A two-dimensional donor at the focus of a hard ellipse

Let r₁ and r₂ be the distances from z = −0.25 and z = 0.25 on the axis. An electron is kept to r₁ + r₂ < 2.5, with ψ = 0 on the boundary and H = −½∇² − 1/r₂, in effective atomic units. Enclose E, the lowest level that is odd in y, in the continuum (y, z) plane.

Bounds are rounded outwards (lower ones down, upper ones up), as are the least and greatest ratios before they are added. Gaps come from the printed numbers.

Removing the wall gives E ≥ −2/9. The disc of radius 1 about the nucleus fits inside, so a local-energy bound in it gives E ≤ 5.243. The disc of radius 1.5 contains the cavity, so a local-energy bound in it gives E ≥ 1.8475.

With ξ, η = (r₁ ± r₂)/0.5 and ψ = y f(ξ)g(η), 2r₁r₂(H − ε)ψ/ψ = α(ξ) + β(η), where
  αf = (1 − ξ²)f″ − 3ξf′ − (0.125εξ² + ½ξ)f,
  βg = (η² − 1)g″ + 3ηg′ + (0.125εη² − ½η)g.
For positive f and g that vanish at the wall, min α + min β ≥ 0 proves E ≥ ε, and max α + max β ≤ 0 proves E ≤ ε, since (H − ε)ψ/ψ then has one sign (Barta). Put ξ = 1 + 4t in f and η = 1 − 2t in g, with derivatives in t from now on. When a quotient's numerator and denominator are expanded in t^j(1 − t)^(n − j), it is a weighted mean of the ratios of their coefficients.

At ε = 3.1:
  αf = −(½t + t²)f″ − (0.75 + 3t)f′ − (0.8875 + 5.1t + 6.2t²)f, and a finite α needs f″(1) = −(5/2)f′(1),
  f = (1 − t)(39 − 8t − 12t² − 5t³ + 8t⁴ − 2t⁵) = 39 − 47t − 4t² + 7t³ + 13t⁴ − 10t⁵ + 2t⁶,
  α = (0.6375 − 5.55t − 8.85t² + 74.7375t³ − 122.2t⁴ + 87.975t⁵ − 39.4t⁶ + 12.4t⁷)/(39 − 8t − 12t² − 5t³ + 8t⁴ − 2t⁵),
  with ratios 0.6375/39 ≈ 0.016, −1.0875/265 ≈ −0.004, −28.7625/759 ≈ −0.038, −30.45/1180 ≈ −0.026, −0.4375/1073 ≈ −4e-4, 11.4375/571 ≈ 0.020, −4.1875/165 ≈ −0.025, −0.25/20 ≈ −0.013.
  βg = −(t − t²)g″ − (1.5 − 3t)g′ − (0.1125 + 0.55t − 1.55t²)g,
  g = 18 − 2t − 4t² + t³,
  β = (0.975 + 4.325t − 13.05t² + 13.9875t³ − 6.75t⁴ + 1.55t⁵)/(18 − 2t − 4t² + t³),
  with ratios 0.975/18 ≈ 0.054, 9.2/88 ≈ 0.105, 14/168 ≈ 0.083, 10.5375/157 ≈ 0.067, 4.25/72 ≈ 0.059, 1.0375/13 ≈ 0.080.
Since −0.04 + 0.05 > 0, E ≥ 3.1.

At ε = 3.3:
  αf = −(½t + t²)f″ − (0.75 + 3t)f′ − (0.9125 + 5.3t + 6.6t²)f,
  f = (1 − t)(15 − t − 9t² + 3t³) = 15 − 16t − 8t² + 12t³ − 3t⁴,
  α = (−1.6875 + 1.4125t − 4.4875t² − 20.4375t³ + 43.5t⁴ − 19.8t⁵)/(15 − t − 9t² + 3t³),
  with ratios −1.6875/15 ≈ −0.1125, −7.025/74 ≈ −0.0949, −15.7125/137 ≈ −0.1147, −42.3/120 ≈ −0.3525, −13.625/50 ≈ −0.2725, −1.5/8 ≈ −0.1875.
  βg = −(t − t²)g″ − (1.5 − 3t)g′ − (0.0875 + 0.65t − 1.65t²)g,
  g = 80 − 9t − 15t² + t³ + t⁴,
  β = (6.5 − 3.2125t + 8.6625t² − 8.1875t³ − 1.4875t⁴ + t⁵ + 1.65t⁶)/(80 − 9t − 15t² + t³ + t⁴),
  with ratios 6.5/80 ≈ 0.0813, 35.7875/471 ≈ 0.0760, 90.1/1140 ≈ 0.0790, 124.3375/1451 ≈ 0.0857, 91.3/1024 ≈ 0.0892, 31.05/380 ≈ 0.0817, 4.925/58 ≈ 0.0849.
Since −0.094 + 0.090 < 0, E ≤ 3.3.

Polynomials fitted to flatten α and β do better, and are checked exactly. Numerical solutions guide the fits and each ε. The ranges are taken at ε ≈ E, and gaps are relative to the rise 3.42 above the free level. Degree 2 gave no enclosure.
degree | range of α | range of β | lower | upper | relative gap | seconds
3 | 1.0 | 0.0035 | 2.4 | 5.0 | 0.76 | 0.2
4 | 0.035 | 3.2e-4 | 3.154 | 3.213 | 0.017 | 0.2
6 | 3.4e-4 | 9.7e-7 | 3.19706 | 3.19758 | 1.5e-4 | 0.1
8 | 1.4e-6 | 1.6e-9 | 3.1973064 | 3.1973086 | 6.4e-7 | 0.2
11 | 3.6e-9 | 1.6e-14 | 3.1973074975 | 3.1973075030 | 1.6e-9 | 0.2
α and β approach the separation constants −0.07909 and 0.07909 (uncertified).

Varying the wall's ξ:
wall's ξ | lower | upper
3.8 | 6.48054 | 6.48055
5 | 3.19730 | 3.19731
6.6 | 1.46854 | 1.46855
8.2 | 0.72423 | 0.72424